10 bosons with Coulomb, linear and harmonic forces in 3D

In the 3D continuum (ħ = 1), 10 bosons have H = Σ pᵢ²/2 + Σ (−1/rᵢⱼ + rᵢⱼ + rᵢⱼ²), with 45 pairs. Bound the lowest energy E at zero total momentum.

Final and intermediate bounds are rounded outwards (lower ones down, upper ones up), with their coefficients rounded in the safe direction. Gaps come from the printed numbers.

1. Hall and Post's identity. At zero total momentum Σ pᵢ² = Σ (pᵢ − pⱼ)²/10, so H is 1/5 of a sum over pairs of h = −∇² − 5/r + 5r + 5r².

2. A Coulomb envelope. Positive powers of r are convex in 1/r, so they lie above their tangents, and −∇² − g/r ≥ −g²/(2ℓ + 2)² at angular momentum ℓ.
Touching at r = 0.34, h ≥ −∇² + 5.134 − 5.97104/r ≥ 5.134 − 5.97104²/4 ≥ −3.780.
So E ≥ 9(−3.780) = −34.02.

3. Local energies. If φu > 0 and Q = r(h − ε)(φu)/φ ≥ 0, then h ≥ ε at that angular momentum, by Barta's inequality. The polynomial u is the series solution of Q = 0, cut off and rounded down.
ε = −2.5, φ = exp(−3.1r − 0.55r²): Q = −ru″ − (2 − 6.2r − 2.2r²)u′ + (1.2 − 3.81r − 1.82r² + 3.79r³)u.
Then u = 1 + 0.6r gives Q ≥ 0.63r − 2.79r² + 2.69r³ + 2.27r⁴ ≥ r(r − 0.36)²(4.32 + 2.27r), term by term.
ε = −2.25, φ = exp(−3.1r − 0.89r²): Q = −ru″ − (2 − 6.2r − 3.56r²)u′ + (1.2 − 2.02r − 6.036r² + 1.8316r³)u.
Then u = 1 + 0.6r + 0.403r² gives Q ≥ 0.002r + 0.3688r² + 0.2653r³ − 1.334r⁴ + 0.7381r⁵ ≥ r²(r − 1.1)²(0.289 + 0.7381r), term by term.
ε = −2.196, φ = exp(−3.1r − 0.89r²): Q = −ru″ − (2 − 6.2r − 3.56r²)u′ + (1.2 − 2.074r − 6.036r² + 1.8316r³)u.
Then u = 1 + 0.6r + 0.394r² + 0.0178r³ gives Q ≥ 0.002r + 0.0004r² + 0.5505r³ − 1.127r⁴ + 0.6142r⁵ + 0.03260r⁶ ≥ 0, as 1.127² ≤ 4·0.5505·0.6142.
The first polynomial gives E ≥ 9(−2.5) = −22.5, and the last E ≥ 9(−2.196) ≥ −19.77.

4. A trial state. With all 10 in exp(−r²/2), the relative motion has the oscillator energy 27/2, half of it kinetic, and Σ⟨1/rᵢⱼ⟩ = 45·√(2/π) ≥ 35.904, Σ⟨rᵢⱼ⟩ = 45·2√(2/π) ≤ 71.810 and Σ⟨rᵢⱼ²⟩ = 45·3 = 135.

5. The upper bound. Stretching that state by t gives ⟨H⟩ ≤ 27/(4t²) − 35.904/t + 71.81t + 135t². At t = 0.283, E ≤ −11.45.

Result: −19.77 ≤ E ≤ −11.45. Relative to the trial state's kinetic energy, (27/4)/0.283² ≈ 84.3, the gaps are 26.8% (Coulomb envelope), 13.1% (first polynomial) and 9.9% (last polynomial). The pair's numerical solution, which guided each ε, would give −19.55 (uncertified).

Second case. 10 bosons have H = Σ pᵢ²/2 + Σ (−2/rᵢⱼ + rᵢⱼ + rᵢⱼ²/4), with 45 pairs.

1. Hall and Post's identity. At zero total momentum Σ pᵢ² = Σ (pᵢ − pⱼ)²/10, so H is 1/5 of a sum over pairs of h = −∇² − 10/r + 5r + 5r²/4.

2. A Coulomb envelope.
Touching at r = 0.2, h ≥ −∇² + 2.15 − 10.22/r ≥ 2.15 − 10.22²/4 ≥ −23.97.
So E ≥ 9(−23.97) ≥ −215.8.

3. Local energies.
ε = −23.58, φ = exp(−5.3r − 0.27r²): Q = −ru″ − (2 − 10.6r − 1.08r²)u′ + (0.6 − 2.89r − 0.724r² + 0.9584r³)u.
Then u = 1 + 0.3r gives Q ≥ 0.47r − 1.27r² + 0.741r³ + 0.287r⁴ ≥ r(r − 0.63)²(1.10 + 0.287r), term by term.
ε = −23.44, φ = exp(−5.6r − 0.27r²): Q = −ru″ − (2 − 11.2r − 1.08r²)u′ + (1.2 − 6.3r − 1.048r² + 0.9584r³)u.
Then u = 1 + 0.6r + 0.19r² gives Q ≥ 0.304r² − 0.457r³ + 0.375r⁴ + 0.182r⁵ ≥ 0, as 0.457² ≤ 4·0.304·0.375.
The first polynomial gives E ≥ 9(−23.58) ≥ −212.3, and the last E ≥ 9(−23.44) ≥ −211.0.

4. A trial state. As in the last case.

5. The upper bound. Stretching that state by t gives ⟨H⟩ ≤ 27/(4t²) − 71.808/t + 71.81t + 135t²/4. At t = 0.18, E ≤ −176.5.

Result: −211.0 ≤ E ≤ −176.5. Relative to the trial state's kinetic energy, (27/4)/0.18² ≈ 208, the gaps are 18.9% (Coulomb envelope), 17.2% (first polynomial) and 16.6% (last polynomial). The pair's numerical solution would give −210.5 (uncertified).

Third case. 10 bosons have H = Σ pᵢ²/2 + Σ (1/rᵢⱼ + 2rᵢⱼ + rᵢⱼ²/2), with 45 pairs.

1. Hall and Post's identity. At zero total momentum Σ pᵢ² = Σ (pᵢ − pⱼ)²/10, so H is 1/5 of a sum over pairs of h = −∇² + 5/r + 10r + 5r²/2.

2. A Coulomb envelope.
Touching at r = 0.75, h ≥ −∇² + 19.21875 − 2.734375/r ≥ 19.21875 − 2.734375²/4 ≥ 17.349.
So E ≥ 9·17.349 ≥ 156.14.

3. Local energies.
ε = 19.5, φ = exp(−1.2r − 0.63r²): Q = −ru″ − (2 − 2.4r − 2.52r²)u′ + (7.4 − 17.16r + 6.976r² + 0.9124r³)u.
Then u = 1 + 3.7r gives Q ≥ 19.1r − 47.2r² + 26.7r³ + 3.37r⁴ ≥ r(r − 0.772)²(31.90 + 3.37r), term by term.
ε = 19.9, φ = exp(−2r − 0.63r²): Q = −ru″ − (2 − 4r − 2.52r²)u′ + (9 − 20.12r + 4.96r² + 0.9124r³)u.
Then u = 1 + 4.5r + 6.3r² gives Q ≥ 0.58r + 32.8r² − 71.8r³ + 35.3r⁴ + 5.74r⁵ ≥ r²(r − 0.85)²(45.0 + 5.74r), term by term.
ε = 20.27, φ = exp(−2.5r − 0.63r²): Q = −ru″ − (2 − 5r − 2.52r²)u′ + (10 − 22.74r + 3.7r² + 0.9124r³)u.
Then u = 1 + 5r + 8.71r² + 6.4r³ gives Q ≥ 25.24r³ − 60.37r⁴ + 31.62r⁵ + 5.839r⁶ ≥ r³(r − 0.785)²(40.78 + 5.839r), term by term.
ε = 20.40, φ = exp(−3.1r − 0.63r²): Q = −ru″ − (2 − 6.2r − 2.52r²)u′ + (11.2 − 26.23r + 2.188r² + 0.9124r³)u.
Then u = 1 + 5.6r + 11.86r² + 12.44r³ + 6.628r⁴ gives Q ≥ 0.05r + 0.028r² + 0.0038r³ + 37.412r⁴ − 69.003r⁵ + 25.852r⁶ + 6.0473r⁷ ≥ r⁴(r − 0.991)²(37.83 + 6.0473r), term by term.
The first polynomial gives E ≥ 9·19.5 = 175.5, and the last E ≥ 9·20.40 = 183.6.

4. A trial state. With all 10 in exp(−r²/2), the relative motion has the oscillator energy 27/2, half of it kinetic, and Σ⟨1/rᵢⱼ⟩ = 45·√(2/π) ≤ 35.905, Σ⟨rᵢⱼ⟩ = 45·2√(2/π) ≤ 71.810 and Σ⟨rᵢⱼ²⟩ = 45·3 = 135.

5. The upper bound. Stretching that state by t gives ⟨H⟩ ≤ 27/(4t²) + 35.905/t + 143.62t + 135t²/2. At t = 0.53, E ≤ 186.86.

Result: 183.6 ≤ E ≤ 186.86. Relative to the trial state's kinetic energy, (27/4)/0.53² ≈ 24.0, the gaps are 128% (Coulomb envelope), 47.3% (first polynomial) and 13.6% (last polynomial). The pair's numerical solution would give 184.52 (uncertified).